A one-dimensional cluster A₂B₂ with contact forces

The real line holds two bosons A of mass 3 and two bosons B of mass 1. H = Σpᵢ²/2mᵢ + Σgᵢⱼδ(xᵢ − xⱼ) over six pairs (ħ = 1), where g(AA) = −1, g(AB) = −3 and g(BB) = −4. Is A₂B₂ stable, and where is the bottom E of its spectrum?

Decimal bounds, including those on the margin of stability, are rounded outwards (lower ones down, upper ones up). Percentages come from the printed bounds.

A pair of reduced mass μ has the cusp exp(−κ|x|), with κ = −μg: κ(AA) = 1 × 3/2 = 3/2, κ(AB) = 3 × 3/4 = 9/4 and κ(BB) = 4 × 1/2 = 2. So A₂ is bound at −½ × 3/2 × 1 = −3/4, AB is bound at −½ × 9/4 × 3 = −27/8 and B₂ is bound at −½ × 2 × 4 = −4.

Hall–Post: the internal kinetic energy is the sum of the pairs' relative ones with weights (mᵢ + mⱼ)/8, and each weight divides that pair's energy. That gives E ≥ −(3/4)/(3/4) − 4 × (27/8)/(1/2) − 4/(1/4) = −44.

Barta: E is at least the least Hψ/ψ of any positive ψ. The product ψ of the six cusps cancels every δ, and decays in each gap at the rate a = Σκ of the pairs spanning it. With vᵢ = −∂ᵢ ln ψ/mᵢ, the four orderings up to reflection have
ordering | a | v | Hψ/ψ = −Σ½mv² | probability
AABB | 6, 9, 13/2 | −2, −1, 5/2, 13/2 | −6 − 3/2 − 25/8 − 169/8 = −127/4 | 832/2707
ABAB | 6, 8, 13/2 | −2, −2, 1/2, 13/2 | −6 − 2 − 3/8 − 169/8 = −59/2 | 936/2707
ABBA | 6, 8, 6 | −2, −2, 2, 2 | −6 − 2 − 2 − 6 = −16 | 507/2707
BAAB | 13/2, 8, 13/2 | −13/2, −1/2, 1/2, 13/2 | −169/8 − 3/8 − 3/8 − 169/8 = −43 | 432/2707
The least value, in BAAB, proves E ≥ −43. The probabilities go as 1/Πa, halved for ABBA and BAAB with no separate mirror image, and averaging gives E ≤ −80716/2707 ≤ −29.8175.

The v need not be a gradient. Squaring ∂ᵢ + mᵢvᵢ proves E ≥ −max Σ½mv² whenever the separation speeds of two neighbours, before and after their exchange, add up to at least −2g: 2 for AA, 6 for AB and 8 for BB. The optimum rounds to this, with v reversed and negated in mirror images.
ordering | v | Σ½mv²
AABB | −1.98, −0.98, 2.43, 6.43 | 30.9461
ABAB | −2.55, −1.54, 1.05, 6.05 | 30.89455
ABBA | −3, −2, 2, 3 | 31
BAAB | −5.49, −0.5, 0.5, 5.49 | 30.8901
In AABB, for instance, AA has 2 × 1 = 2, AB has 3.41 + 2.59 = 6 with ABAB and BB has 2 × 4 = 8. Hence E ≥ −31.

For an upper bound, let the rate in a gap depend freely on the two groups that it separates: a = 7 for A–AB₂, 6.1 for B–A₂B, 8.9 for A₂–B₂ and 8.6 for AB–AB.
ordering | probability, rounded to sum to 1 | v | Σ½mv² | contacts Σga
AABB | 0.3247 | −7/3, −19/30, 2.8, 6.1 | 31.29 | −7 − 26.7 − 24.4 = −58.1
ABAB | 0.3361 | −7/3, −1.6, 5/6, 6.1 | 29.09 | −21 − 25.8 − 18.3 = −65.1
ABBA | 0.1464 | −7/3, −1.6, 1.6, 7/3 | 18.89 | −21 − 34.4 − 21 = −76.4
BAAB | 0.1928 | −6.1, −5/6, 5/6, 6.1 | 39.29 | −18.3 − 8.6 − 18.3 = −45.2
The unrounded entries give E ≤ −30.3635, and sums of 3, 8 and 24 such functions, with identical particles told apart and then symmetrized, give −30.4097, −30.5514 and −30.5672 (1.1 s).

Against E ≤ −30.5672, relative gaps are 44% for Hall–Post, 41% for Barta and 1.2% for the unrounded v, whose bound is −30.9225 (10 ms). Uncertified, the optimum's multipliers (and the trial state) give probability 0.326 (0.334) to ABAB, 0.338 (0.329) to AABB and 0.227 (0.204) to BAAB, the trial state's three likeliest orderings, while ⟨δ⟩ is 3.59 (3.82) for AA, 3.73 (3.67) for AB and 3.38 (3.31) for BB.

The same bound on the fragments gives thresholds of at least −14.5267 for A + AB₂, at least −10.0834 for B + A₂B, −27/4 for AB + AB and −19/4 for A₂ + B₂. So A₂B₂ is stable, by at least 16.0405, or about 52% of |E|.